Is Seidl's plan optimal for two particles with a Lorentzian repulsion?

On a continuous line, the unit cells from x = 0 to 7 have constant densities ρ = A 0.45, B 0.2, C 0.15, D 0.4, E 0.45, F 0.2, G 0.15. Pairs at distance d repel with w = 16/(d² + 16). V is the least mean repulsion of any plan, a joint distribution of the 2 positions with density ρ.

Bounds on V are rounded outwards (lower ones down, upper ones up) after allowing for numerical error, which can lower even a round value, and percentages come from the printed numbers. Numbers after “at least” are rounded down, and those after “within” up, as is the constant κ.

With ∫xρ = 6.4 and ∫x²ρ ≈ 28.067, the mean d² of a pair is at most 2(28.067 − 40.96/2) ≈ 15.17, which would need a fixed centre of mass. As w is falling and convex in d², V ≥ 0.513.

The running totals of ρ are 0.45, 0.65, 0.8, 1.2, 1.65, 1.85, 2. Seidl's plan puts particles where they reach t and t + 1, for t uniform in (0, 1), moving linearly through
t | positions | repulsion, at the unrounded positions
0 | 0, 3.5 | 0.566
0.2 | 0.44, 4 | 0.559
0.45 | 1, 4.56 | 0.559
0.65 | 2, 5 | 0.640
0.8 | 3, 5.75 | 0.679
0.85 | 3.13, 6 | 0.659
1 | 3.5, 7 | 0.566
Integrating over t gives V ≤ 0.5960540. The plan would be optimal if w were convex in d, but w is concave below d ≈ 2.31. The tangent at d = 4 stays under w down to 0, and using it on that stretch makes w convex and gives V ≥ 0.5874999. The two differ because neighbours come within 2.75.

A plan on cell centres becomes a continuous one, with the same distances, when all particles slide together across their cells. This one gives V ≤ 0.6000:
probability | cells | d | repulsion, rounded
0.45 | AE | 4 | 0.5000
0.2 | BF | 4 | 0.5000
0.15 | CG | 4 | 0.5000
0.2 | DD | 0 | 1.0000

For a lower bound, take any plan and round each coordinate up or down at random, independently and without bias, to a mesh of spacing h. That adds a variance of h²/6 on average, so if w″ ≤ κ the repulsion rises by at most κh²/6 for each pair. Here w″ peaks at d² = 16, and κ = 0.0313 suffices. Whatever the plan, each cell's weight goes equally to its ends, giving node occupations m. So for any potential u on the nodes, the rounded plan costs at least the mesh bound, Σmu + min(repulsion − Σu), minimized over all their configurations. For h = 1, with an optimal u rounded:
x = 0, 1, 2, 3, 4, 5, 6, 7: m = 0.225, 0.325, 0.175, 0.275, 0.425, 0.325, 0.175, 0.075; u = 0.06, 0.2, 0.34, 0.5, 0.44, 0.3, 0.14, 0
Rounded down, Σmu is 0.5845 and the minimum is 0, with particles at 0 and 4.

Finer meshes, with upper bounds from sliding plans across cells of side h (the best of which stands for V in gap/V), give
h | nodes | mesh bound | κh²/6, rounded up | V ≥ | V ≤ | gap/V | time
1 | 8 | 0.5845 | 0.0053 | 0.5792 | 0.6000 | 3.5% | 0.01 s
1/2 | 15 | 0.5900 | 0.0014 | 0.5886 | 0.5953 | 1.1% | 0.02 s
1/4 | 29 | 0.59207 | 0.00033 | 0.59174 | 0.59253 | 0.13% | 0.02 s
1/8 | 57 | 0.592218 | 0.000082 | 0.592136 | 0.592352 | 0.036% | 0.03 s
1/16 | 113 | 0.592252 | 0.000021 | 0.592231 | 0.592303 | 0.012% | 0.06 s
1/32 | 225 | 0.5922646 | 0.0000051 | 0.5922595 | 0.5922849 | 0.0043% | 0.1 s

In the finest mesh plan, particles come as close as 0.031, and the centre of mass has variance 0.81, against 1.1 in Seidl's. A particle's mean distance to its nearest neighbour, by its cell, is (uncertified)
cell | A | B | C | D | E | F | G
Seidl's plan | 3.54 | 3.28 | 2.88 | 3.31 | 3.43 | 2.86 | 3.19
mesh plan | 3.77 | 3.56 | 3.37 | 2.00 | 3.74 | 3.44 | 3.46

The best of these bounds are 0.5922595 ≤ V ≤ 0.5922849, so Seidl's plan is too high by at least 0.63%. Changing the range in w = s/(d² + s), and taking the better of the mesh h = 1/16 and the bounds from Seidl's plan:
s | V ≥ | V ≤ | Seidl's plan | which is
1 | 0.08570 | 0.08571 | 0.08571 | optimal, as the tangent at d = 1 leaves w unchanged at all its distances
6.25 | 0.3672 | 0.3673 | 0.3673 | optimal, as the tangent at d = 2.5 leaves w unchanged at all its distances
42.25 | 0.7759 | 0.7760 | 0.7949 | too high by at least 2.4%
144 | 0.9124 | 0.9125 | 0.9294 | too high by at least 1.8%